Spin-polarized electrons in a Landau level at ν = 2/5 with V₁ and V₃ repulsion: bounds in the thermodynamic limit

Spin-polarized electrons are restricted to a Landau level of the infinite plane, at filling ν = 2/5. Pairs of relative angular momentum m have the energies V₁ = 1 and V₃ = 0.1, and the others none. The magnetic length is 1. Bound e, the least energy per particle of a translation-invariant state.

Bounds are rounded outwards (lower ones down, upper ones up). Gaps come from the printed numbers.

Uniform Hartree–Fock has e₀ = 2ν Σ V_m = 0.88. Fourier components b_G of the local filling add Σ b_G² U(G)/(2ν), where U = 4 Σ V_m L_m(G²) exp(−G²/2) = (22/5 − (26/5) G² + (3/5) G⁴ − (1/15) G⁶) exp(−G²/2). These periodic states (the crystals are triangular), averaged over translations, bound e from above. Each shows its first shells with |b_G| > 0.002, with U at the unrounded G, and r collects the other shells and the rounding.
Stripes of wave number 1.65, G ≈ 1.65, 3.30, 4.95: e₀ + (5/4)·[2·0.303²·(−1.706) + 2·0.094²·(−0.290) + 2·0.062²·(−0.004) + r] ≤ 0.483, with r ≈ 0.0006.
Electron crystal, G ≈ 1.70, 2.95, 3.41: e₀ + (5/4)·[6·0.193²·(−1.703) + 6·0.048²·(−0.507) + 6·0.018²·(−0.239) + r] ≤ 0.394, with r ≈ −0.00073.
Two-electron bubbles, G ≈ 1.20, 2.09, 2.41: e₀ + (5/4)·[6·0.177²·(−1.010) + 6·0.012²·(−1.403) + 6·0.042²·(−1.022) + r] ≤ 0.613, with r ≈ −0.012.
Three-electron bubbles, G ≈ 0.98, 1.70, 1.97: e₀ + (5/4)·[6·0.174²·(−0.080) + 6·0.019²·(−1.703) + 6·0.047²·(−1.531) + r] ≤ 0.814, with r ≈ −0.015.

The pair projector on m has the Fourier transform 4π L_m(q²) exp(−q²/2), with Laguerre's L_m. A positive-definite interaction costs at least its Hartree energy less its self-energy, which for that projector is ν − (−1)^m per particle. Pairs with even m don't occur, so their energies can be changed freely, and the others can be lowered. So use any pair energies w_m with w_m ≤ V_m for odd m and P(x) = Σ w_m L_m(x) ≥ 0 for x = q² ≥ 0. Then e ≥ −(3/5) Σ_even w_m + (7/5) Σ_odd w_m.
With w₀, …, w₄ = 0.719, 0.388, 0.222, 0.1, 0.05, Σ w_m L_m(x) = 1.479 − 1.332 x + 0.822 x²/2! − 0.3 x³/3! + 0.05 x⁴/4!. An exact root count shows P ≥ 0, with local minima of 0.00048 at q ≈ 1.71 and 0.00048 at q ≈ 3.01. So e ≥ (−3/5)·0.991 + (7/5)·0.488 ≥ 0.088.

The table gives the best such bound, with w_m to six places, as more m are used. It also describes the dual optimum (uncertified): the rings where P = 0, which carry all its structure factor, and its pairs per particle in each channel, which would be 4/5 without correlations.
m ≤ | e ≥ | gap | first rings, q | pairs, m = 1, 3, … | time
0 | 0.000 | 81% | – | – | 5 ms
2 | 0.000 | 81% | – | – | 60 ms
4 | 0.088 | 63% | 1.71, 3.01 | 0, 0.89 | 0.2 s
6 | 0.088 | 63% | 1.72, 3.01 | 0, 0.89, 2.73 | 0.2 s
8 | 0.089 | 63% | 1.71, 3.01 | 0, 0.89, 2.69, 0 | 0.2 s
12 | 0.101 | 60% | 1.68, 2.45, 3.14 | 0, 1.02, 2.18, 0 | 0.2 s
20 | 0.102 | 60% | 1.68, 2.47, 3.15 | 0, 1.02, 2.17, 0.03 | 0.3 s
32 | 0.103 | 60% | 1.67, 2.31, 2.72 | 0, 1.03, 2.13, 0.06 | 0.7 s
So 0.103 ≤ e ≤ 0.394, with the lower bound from the row m ≤ 32, whose own certificate isn't printed. Gaps are shares of e₀ − 0.394 = 0.486, and include the trial state's error.

Other fillings, with m ≤ 20:
ν | e ≥ | e ≤ | best state tried
1/6 | 0.000 | 0 | Laughlin 1/5 with quasiholes
1/4 | 0.000 | 0.058 | electron crystal
1/3 | 0.019 | 0.212 | electron crystal
1/2 | 0.315 | 0.718 | electron crystal